A ladder of bounds on the lowest ¹A₁g, ³Eu and ¹Eu levels of LiH₄⁵⁺ (centred square, R = 1 bohr)

Two electrons move in the continuum around fixed nuclei: H(1), H(2), H(3) and H(4) go round a square, at a distance R from Li at its centre, where R = 1. In atomic units Ĥ = h₁ + h₂ + 1/r₁₂, with h = −∇²/2 − 3/r_Li − 1/r_H(1) − 1/r_H(2) − 1/r_H(3) − 1/r_H(4). Energies omit the nuclear repulsion, 4·3/1 + 4·1/1.4142 + 2·1/2 ≈ 15.828. The point group is D4h, with Li at (0, 0, 0) and H(1) at (1.00, 0, 0) and the others placed by symmetry. In each of the sectors ¹A₁g (totally symmetric), ³Eu (transforming like x) and ¹Eu, the levels are E₀ ≤ E₁ ≤ …, with each multiplet counted once. Enclose E₀.

Bounds are rounded outwards (lower ones and ρ down, upper ones up). Percentage gaps come from the printed numbers.

The simplest bound unites the centres. With the hydrogen-like g_A = −∇²/2 − 7/r_A, h = (3/7)g_Li + (1/7)g_H(1) + (1/7)g_H(2) + (1/7)g_H(3) + (1/7)g_H(4), so dropping the repulsion and filling each g's shells gives at least −49 for singlets (1s²) and −30.625 for triplets (1s 2s). The states of h below −1.15 are counted by the eigenvalues above 1 of its Birman–Schwinger kernel. Expanding that in 1925 Sturmians, with a bound on the rest, shows that eigenvalue number 31 is at most 0.948, so there are only 30: 6×a₁g + 5×eu + 4×a₂u + 2×b₁g + 2×b₂g + 2×eg + b₂u + b₁u. Gaussian orbitals |i⟩ approximate those, and 2×eu + b₁g + b₂g + eg + 3×a₁g + 2×a₂u more allow for correlation. Bounds on their residuals prove h ≥ Σ eᵢ|i⟩⟨i| − 1.15(1 − P), where P projects on all 43. These are the main ones used below, with their radius about the centre of charge, their mean inverse distance from each kind of centre (which shows where they sit) and their e:

orbital | √⟨r²⟩ | ⟨1/r_Li⟩ | ⟨1/r_H(1)⟩ | e
1a₁g | 0.560 | 3.03 | 1.00 | −8.488
1eu | 1.14 | 1.10 | 0.98 | −4.615
2a₁g | 1.41 | 1.28 | 0.83 | −3.929
3a₁g | 1.9 | 0.66 | 0.60 | −2.437
2eu | 2.4 | 0.60 | 0.53 | −2.231
4a₁g | 2.8 | 0.62 | 0.46 | −2.005
3eu | 2.5 | 0.48 | 0.50 | −1.628
4eu | 2.8 | 0.42 | 0.41 | −1.486

¹A₁g has 9·10/2 (a₁g⊗a₁g) + 7·8/2 (eu⊗eu) + 6·7/2 (a₂u⊗a₂u) + 3·4/2 (b₁g⊗b₁g) + 3·4/2 (b₂g⊗b₂g) + 3·4/2 (eg⊗eg) + 1·2/2 (b₂u⊗b₂u) + 1·2/2 (b₁u⊗b₁u) = 114 configurations. ³Eu has 9·7 (a₁g⊗eu) + 7·3 (eu⊗b₁g) + 7·3 (eu⊗b₂g) + 6·3 (a₂u⊗eg) + 3·1 (eg⊗b₂u) + 3·1 (eg⊗b₁u) = 129 configurations. ¹Eu has 9·7 (a₁g⊗eu) + 7·3 (eu⊗b₁g) + 7·3 (eu⊗b₂g) + 6·3 (a₂u⊗eg) + 3·1 (eg⊗b₂u) + 3·1 (eg⊗b₁u) = 129 configurations. Without repulsion a configuration has its bare energy, the sum of its e. A state with an electron outside P is only known to lie above −8.488 − 1.15 = −9.638, a ceiling on every bound from these orbitals. Bazley's projection restores part of the repulsion: by Cauchy–Schwarz, 1/r₁₂ is at least the operator that is (Q r₁₂ Q)⁻¹ on a set Q of configurations and 0 elsewhere, so that replacement lowers every level.

Alone in Q, a configuration is lifted by 1/⟨r₁₂⟩, which is less than its true ⟨1/r₁₂⟩, while the others stay at their bare energies. The lowest few are:

sector | configuration | bare | ⟨r₁₂⟩ | bare + 1/⟨r₁₂⟩ | ⟨1/r₁₂⟩
¹A₁g | (1a₁g)² | −8.488 − 8.488 = −16.976 | 0.7107 | −15.57 | 1.91
¹A₁g | 1a₁g 2a₁g | −8.488 − 3.929 = −12.417 | 1.374 | −11.69 | 1.11
¹A₁g | 1a₁g 3a₁g | −8.488 − 2.437 = −10.925 | 1.813 | −10.37 | 0.659
¹A₁g | 1a₁g 4a₁g | −8.488 − 2.005 = −10.493 | 2.631 | −10.11 | 0.551
³Eu | 1a₁g 1eu | −8.488 − 4.615 = −13.103 | 1.261 | −12.31 | 0.923
³Eu | 1a₁g 2eu | −8.488 − 2.231 = −10.719 | 2.295 | −10.28 | 0.539
³Eu | 1a₁g 3eu | −8.488 − 1.628 = −10.116 | 2.430 | −9.70 | 0.474
³Eu | 1a₁g 4eu | −8.488 − 1.486 = −9.974 | 2.727 | −9.61 | 0.417
¹Eu | 1a₁g 1eu | −8.488 − 4.615 = −13.103 | 1.093 | −12.19 | 1.17
¹Eu | 1a₁g 2eu | −8.488 − 2.231 = −10.719 | 2.274 | −10.28 | 0.608
¹Eu | 1a₁g 3eu | −8.488 − 1.628 = −10.116 | 2.429 | −9.70 | 0.478
¹Eu | 1a₁g 4eu | −8.488 − 1.486 = −9.974 | 2.727 | −9.61 | 0.418

With Q made of all configurations of the lowest orbitals (50 s in all), each sector's first two levels are bounded as follows:

orbitals | size of Q in ¹A₁g | E₀ ≥ | E₁ ≥ | size of Q in ³Eu | E₀ ≥ | E₁ ≥ | size of Q in ¹Eu | E₀ ≥ | E₁ ≥
1 | 1 | −15.569 | −12.417 | 0 | −13.103 | −10.719 | 0 | −13.103 | −10.719
3 | 2 | −15.552 | −12.417 | 1 | −12.311 | −10.719 | 1 | −12.189 | −10.719
4 | 4 | −15.479 | −11.602 | 2 | −12.294 | −10.719 | 2 | −12.188 | −10.719
5 | 5 | −15.475 | −11.600 | 2 | −12.294 | −10.719 | 2 | −12.188 | −10.719
7 | 7 | −15.474 | −11.599 | 4 | −12.290 | −10.719 | 4 | −12.176 | −10.719
12 | 13 | −15.468 | −11.597 | 11 | −12.268 | −10.267 | 11 | −12.140 | −10.247
17 | 24 | −15.451 | −11.561 | 23 | −12.266 | −10.263 | 23 | −12.138 | −10.245
30 | 57 | −15.441 | −11.548 | 62 | −12.258 | −10.247 | 62 | −12.125 | −10.225
37 | 79 | −15.437 | −11.545 | 96 | −12.255 | −10.244 | 96 | −12.109 | −10.220
43 | 114 | −15.315 | −11.443 | 129 | −12.223 | −10.218 | 129 | −12.058 | −10.180

For a normalized ψ of K symmetrized correlated Gaussians, λ = ⟨Ĥ⟩ is an upper bound and r = (Ĥ − λ)ψ is the residual. If λ < ρ ≤ E₁, then (Ĥ − E₀)(Ĥ − ρ) ≥ 0, which gives Temple's E₀ ≥ λ − ‖r‖²/(ρ − λ). Even with half its kinetic energy, h is certified to stay above −13.7. So with T the electrons' kinetic energy and any s > 0, Ĥ + c ≥ (T + s)/2 for c = 27.4 + s/2. Dividing the product by Ĥ + c discounts the residual's short wavelengths, and gives the weighted bound E₀ ≥ λ − μ(ρ + c)/(ρ − λ) for a certified μ ≥ 2⟨r|(T + s)⁻¹|r⟩. Both norms are rounded up far enough to cover the rounding of λ.

¹A₁g has ρ = −11.443, s = 5 and c = 29.9:

K | λ | ‖r‖² | μ | Temple's bound | weighted bound | seconds
2 | −15.022 | 37.2 | 0.393 | −25.5 | −17.049 | 0.09
4 | −15.149 | 23.3 | 0.125 | −21.44 | −15.772 | 0.2
8 | −15.196 | 12.2 | 0.0242 | −18.45 | −15.316 | 0.5
16 | −15.2048 | 6.41 | 0.00366 | −16.91 | −15.2228 | 1.5
32 | −15.20617 | 3.36 | 0.000487 | −16.100 | −15.20856 | 4.3
64 | −15.206340 | 0.672 | 3.11×10⁻⁵ | −15.385 | −15.206493 | 14
128 | −15.2063504 | 0.402 | 2.16×10⁻⁶ | −15.314 | −15.2063610 | 55

In the last row ρ − λ = 3.7633504, so the weighted bound subtracts 2.16×10⁻⁶·18.457/3.7633504 ≤ 0.0000106.

³Eu has ρ = −10.218, s = 5 and c = 29.9:

K | λ | ‖r‖² | μ | Temple's bound | weighted bound | seconds
4 | −12.143 | 16.0 | 0.121 | −20.46 | −13.381 | 0.1
8 | −12.189 | 10.5 | 0.0424 | −17.52 | −12.613 | 0.3
16 | −12.2063 | 4.57 | 0.00781 | −14.51 | −12.2837 | 0.9
32 | −12.2091 | 2.43 | 0.00141 | −13.43 | −12.2231 | 3.1
64 | −12.20966 | 1.12 | 0.000172 | −12.773 | −12.21136 | 7.7
128 | −12.209715 | 0.486 | 2.04×10⁻⁵ | −12.454 | −12.209917 | 33
256 | −12.2097220 | 0.210 | 3.30×10⁻⁶ | −12.316 | −12.2097547 | 140

In the last row ρ − λ = 1.9917220, so the weighted bound subtracts 3.30×10⁻⁶·19.682/1.9917220 ≤ 0.0000327.

¹Eu has ρ = −10.18, s = 5 and c = 29.9:

K | λ | ‖r‖² | μ | Temple's bound | weighted bound | seconds
4 | −11.949 | 16.8 | 0.126 | −21.45 | −13.354 | 0.2
8 | −11.991 | 11.4 | 0.0510 | −18.29 | −12.547 | 0.4
16 | −12.011 | 6.84 | 0.0117 | −15.75 | −12.138 | 1.1
32 | −12.0158 | 3.15 | 0.00168 | −13.74 | −12.0339 | 3.5
64 | −12.01647 | 1.05 | 0.000228 | −12.589 | −12.01892 | 10
128 | −12.016554 | 0.467 | 2.62×10⁻⁵ | −12.271 | −12.016836 | 32
256 | −12.0165628 | 0.254 | 4.54×10⁻⁶ | −12.155 | −12.0166116 | 110

In the last row ρ − λ = 1.8365628, so the weighted bound subtracts 4.54×10⁻⁶·19.72/1.8365628 ≤ 0.0000488.

Here are the lower bounds together. In brackets is each one's gap to the best upper bound, relative to the ionization energy (the ion's ground energy, from a separate trial function, less this level's upper bound: −8.487 + 15.206 = 6.719 for ¹A₁g, −8.487 + 12.209 = 3.722 for ³Eu, −8.487 + 12.016 = 3.529 for ¹Eu).

method | ¹A₁g | ³Eu | ¹Eu
united centres | −49 (503%) | −30.625 (495%) | −49 (1048%)
bare | −16.976 (26%) | −13.103 (24%) | −13.103 (31%)
Bazley, one configuration | −15.569 (5.4%) | −12.311 (2.7%) | −12.189 (4.9%)
Bazley, 43 orbitals | −15.315 (1.6%) | −12.223 (0.36%) | −12.058 (1.2%)
Temple | −15.314 (1.6%) | −12.316 (2.9%) | −12.155 (3.9%)
weighted | −15.2063610 (0.00016%) | −12.2097547 (0.00088%) | −12.0166116 (0.0014%)
E₀ ∈ | [−15.2063610, −15.2063504] | [−12.2097547, −12.2097220] | [−12.0166116, −12.0165628]

³Eu − ¹A₁g is in [2.9965957, 2.9966390], and the first row whose bound on ³Eu proves that order is "bare". ¹Eu − ¹A₁g is in [3.1897388, 3.1897982], and the first row whose bound on ¹Eu proves that order is "bare". Adding at least 15.828 for the centres puts ¹A₁g above 0.621, at least 7.843 above separated ground-state Li⁺ + H⁺ + H⁺ + H⁺ + H⁺ (at most −(3 − 5/16)² ≤ −7.222, by a screened 1s² trial function). Adding at least 15.828 for the centres puts ³Eu above 3.618, at least 8.618 above separated ground-state Li²⁺ + H + H⁺ + H⁺ + H⁺ (−9/2 − 1/2 = −5). The lowest triplet is ³Eu, as the same methods give ³A₁g ≥ −11.648, ³A₂u ≥ −11.548, ³B₁g ≥ −10.839 and at least −10.462 in every other sector. The last trial functions have these means, which are not bounds (Σ runs over the electrons, and equivalent centres are averaged):

state | kinetic energy | r₁₂ | 1/r₁₂ | Σ1/r_Li | Σ1/r_H(1)
¹A₁g | 7.731 | 0.813 | 1.635 | 5.520 | 2.003
³Eu | 6.706 | 1.35 | 0.861 | 3.987 | 1.954
¹Eu | 6.758 | 1.24 | 1.003 | 4.021 | 1.929